Is there a gap in a four-state chain with the moves 01 ↔ 02, 11 ↔ 22 and 13 ↔ 31?

Each site of an infinite chain has the states |0⟩, |1⟩, |2⟩, |3⟩, and H = Σhᵢ, where hᵢ acts on 2 consecutive sites as P₁ + P₂ + P₃ + P₄, with orthogonal projectors on
P₁: 2|01⟩ − |02⟩
P₂: 3|11⟩ − |22⟩
P₃: 3|13⟩ − 2|31⟩
P₄: |32⟩
Bound Δ, the infimum of the positive spectrum over all finite defects and domain walls between zero-energy states.

Lower bounds on the levels εₘ are rounded down.

The moves conserve the counts N(1) + N(2) and N(3). Up to period 3, the repeating patterns on which no term acts are 0, 3, 03, 12, 003 and 033.

On 3 sites, h₁+h₂ splits the strings on which it acts into connected classes:
001 002 (and 7 more with this spectrum): [[4,−2], [−2,1]]/5, eigenvalues 0, 1
011 012 021 022: [[17,0,−4,−3], [0,8,0,−4], [−4,0,2,0], [−3,−4,0,3]]/10, characteristic polynomial x(x − 1)(50x² − 100x + 13), eigenvalues 0, (10 − √74)/10, 1, (10 + √74)/10
013 023 031: [[97,−26,−30], [−26,13,0], [−30,0,20]]/65, characteristic polynomial x(65x² − 130x + 29), eigenvalues 0, (65 − 6√65)/65, (65 + 6√65)/65
032 (and 5 more with this spectrum): 1
111 122 221: [[18,−3,−3], [−3,1,0], [−3,0,1]]/10, eigenvalues 0, 1/10, 19/10
112 211 222: [[9,0,−3], [0,9,−3], [−3,−3,2]]/10, eigenvalues 0, 9/10, 11/10
113 131 223 311 322: [[207,−60,−39,0,0], [−60,130,0,−60,0], [−39,0,13,0,0], [0,−60,0,157,−39], [0,0,0,−39,143]]/130, characteristic polynomial (x − 1)(16900x⁴ − 67600x³ + 80900x² − 26600x + 729), eigenvalues 0.0301, 0.478, 1, 1.52, …
132 312: [[22,−6], [−6,4]]/13, characteristic polynomial 13x² − 26x + 4, eigenvalues (13 − 3√13)/13, (13 + 3√13)/13
133 313 331: [[9,−6,0], [−6,13,−6], [0,−6,4]]/13, eigenvalues 0, 7/13, 19/13

Lower bounds. Let εₘ be the least nonzero level of m consecutive terms with open ends. Terms more than 1 apart commute, so their products are ≥ 0, and ‖h‖ ≤ 1. Squaring the block and adding its translates, as Knabe did, then gives Δ ≥ (mεₘ − 1)/(m − 1), which no length below makes positive. A semidefinite program also looks for a γ for which H² − γH splits into positive m-term pieces and positive distant products, so Δ ≥ γ.
m | largest matrix | εₘ ≥ | in the class of | unknowns in the program | γ | seconds
2 | 5 | 0.0300 | 113 | 4 | fails (≈ −0.89) | 0.04
3 | 10 | 0.0200 | 1113 | 50 | fails (≈ −0.12) | 0.1
4 | 22 | 0.0126 | 11123 | 410 | fails (≈ −0.0059) | 0.4
5 | 54 | 0.0103 | 111213 | – | not run | 0.4

Upper bounds. H maps a finite defect in such patterns only to other shapes and positions of it, and any positive level among these is at least Δ (z is the Bloch phase per step, tried at ±1). A search of hundreds of defects for low levels gave these examples:
- …000 1 000… and …000 2 000… form a closed class, which stays in place. On it 5H = [[4,−2], [−2,1]]. Here there is 1 zero mode, and the next level is 1.
- …333 1 333… only hops, in steps of 1. On it 13H = 13 − 6z − 6z⁻¹. At z = 1 this is 1/13.
- …1212 2 2121… and …2121 1 1212… form a closed class, which travels in steps of 2. On it 10H = [[2,−3−3z⁻¹], [−3−3z,18]]. Its rank is 1 at z = 1, with null vector (3, 1), but 2 at z = −1. So a band rises continuously from zero, as about 0.18 times the squared change in wave number.

Hence Δ = 0, and no block of any length could give a positive bound.